Grand potential of free fermions on a two-dimensional net with coordination 3 and 4 at T = 1/2

The infinite net has sites A, B and C in each cell (r₁,r₂). The bonds are A–B, A–C, A–C(0,−1), B–B(1,0), B–C and their translates, where a bare letter means cell 0. Spinless fermions hop with the one-particle matrix h, whose elements are −1 on every bond, with site energies 0 on A, C and 2 on B measured from the chemical potential. With Boltzmann's constant 1, bound W = 1/3 − T ln 2 − Ω, where Ω is the grand potential per site.

Bounds are rounded outwards (lower ones down, upper ones up), and the gaps between them come from the printed numbers.

Over h's eigenvalues ε, Ω = ⟨ε⟩/2 − T⟨ln 2cosh(ε/2T)⟩. So W is the mean of g(x) = (1/2) ln cosh(√x) over the spectrum of x = h². As a sum of T ln(1 + x/ν²) over Matsubara frequencies ν, g has derivatives of alternating sign. The absolute entries of h map the site weights (1, 2, 1) to (4, 10, 4), at most 5 times as much, so x ≤ 25.

Summing the squares in a row of hᵏ gives the diagonal of h²ᵏ.
At A and C, h²: 3×1² = 3; h⁴: 3² + 7×1² = 16; h⁶: 8² + 5² + 3×3² + 14×1² = 130; h⁸: 19² + 2×17² + 16² + 10² + 9² + 4×5² + 2×3² + 7×2² + 18×1² = 1540.
At B, h²: 2² + 4×1² = 8; h⁴: 8² + 2×4² + 10×1² = 106; h⁶: 26² + 2×19² + 2×8² + 2×6² + 4×3² + 16×1² = 1650; h⁸: 106² + 2×76² + 2×34² + 2×19² + 4×17² + 2×10² + 2×8² + 4×5² + 4×3² + 6×2² + 16×1² = 27482.

For k = 0, 1, …, the moments mₖ = ⟨xᵏ⟩ begin 1, 14/3, 46, 1910/3, 30562/3, 520154/3, 3041354, 162881096/3. The means of (25 − x)xᵏ begin 61/3, 212/3, 1540/3, 17188/3, 243896/3, 3879788/3.

A Gauss, Radau or Lobatto rule replaces the spectrum by a few weighted nodes with the same moments up to order K, fixing none, one or both ends of x's range as nodes. The others are the roots of a polynomial that is orthogonal under the weight which vanishes at those ends. The rule integrates a Hermite interpolant of g, whose remainder has one sign, so rules with a node at 0 give lower bounds and the others upper bounds.
K = 1: Lobatto gives (61/75) g(0) + (14/75) g(25), so W ≥ 0.401.
   Gauss gives g(14/3), so W ≤ 0.741.
K = 2: Radau gives (109/207) g(0) + (98/207) g(69/7), so W ≥ 0.579.
   Radau gives 0.9447 g(212/61) + (218/3939) g(25) ≈ 0.5644 + 0.1192, so W ≤ 0.684.
K = 3: Lobatto gives 0.4242 g(0) + 0.5485 g(385/53) + 0.02729 g(25) ≈ 0 + 0.550 + 0.059, so W ≥ 0.609.
   Gauss, from the roots of 109x² − 1899x + 3848, gives 0.8174444 g(2.340850) + 0.1825556 g(15.08117) ≈ 0.360763 + 0.291242, so W ≤ 0.653.
K = 4: Radau, from the roots of 481x² − 10268x + 35591, gives 0.2753 g(0) + 0.6051 g(4.354) + 0.1196 g(16.99) ≈ 0 + 0.426 + 0.205, so W ≥ 0.631.
   Radau, from the roots of 12249x² − 180497x + 318064, gives 0.76690 g(2.0463) + 0.22178 g(12.689) + 0.01132 g(25) ≈ 0.3041 + 0.3182 + 0.0244, so W ≤ 0.647.
K = 5: Lobatto, from the roots of 79516x² − 1577277x + 5010781, gives 0.24941 g(0) + 0.61181 g(3.9724) + 0.13497 g(15.864) + 0.0038074 g(25) ≈ 0 + 0.4033 + 0.2220 + 0.0082, so W ≥ 0.6335.
   Gauss, from the roots of 58798x³ − 1502307x² + 8656271x − 8724536, gives 0.56352 g(1.2766) + 0.33936 g(6.5628) + 0.097123 g(17.711) ≈ 0.15102 + 0.31808 + 0.17072, so W ≤ 0.6399.

Gaps are relative to the last row's midpoint, W ≈ 0.637, and some odd K are skipped.
K | W ≥ | W ≤ | gap/W
6 | 0.6359 | 0.6388 | 0.46%
7 | 0.6364 | 0.6377 | 0.20%
8 | 0.63691 | 0.63746 | 0.086%
10 | 0.63709 | 0.63721 | 0.019%
12 | 0.637130 | 0.637155 | 0.0039%
14 | 0.6371379 | 0.6371433 | 0.00085%
16 | 0.6371395 | 0.6371408 | 0.00020%
17 | 0.63713973 | 0.63714028 | 8.6×10⁻⁵%
These rules and 20 exact moments took 0.2 s. The high-temperature series begins 7/6 − 23/12 + 191/27 − 37111/1080 ≈ −28.04, with growing terms. Over a range of T, K = 8 gives:
T | W ≥ | W ≤
2 | 0.267059 | 0.267060
1 | 0.448575 | 0.448579
1/2 | 0.63691 | 0.63746
1/4 | 0.7709 | 0.7774
1/8 | 0.843 | 0.861

Now reverse the hopping's sign on the B–C bonds.
At A and C, h²: 3×1² = 3; h⁴: 2×3² + 6×1² = 24; h⁶: 12² + 7² + 3×5² + 4² + 3² + 13×1² = 306.
At B, h²: 2² + 4×1² = 8; h⁴: 8² + 2×4² + 2×3² + 8×1² = 122; h⁶: 30² + 2×19² + 2×12² + 2×6² + 4×5² + 2×3² + 14×1² = 2114.
The moments become 1, 14/3, 170/3, 2726/3, 48610/3, 911434/3, …, first differing at m₂. With the same K for both models, it takes K = 4 to prove that this raises Ω, by W ≤ 0.605 against the old bound, W ≥ 0.631.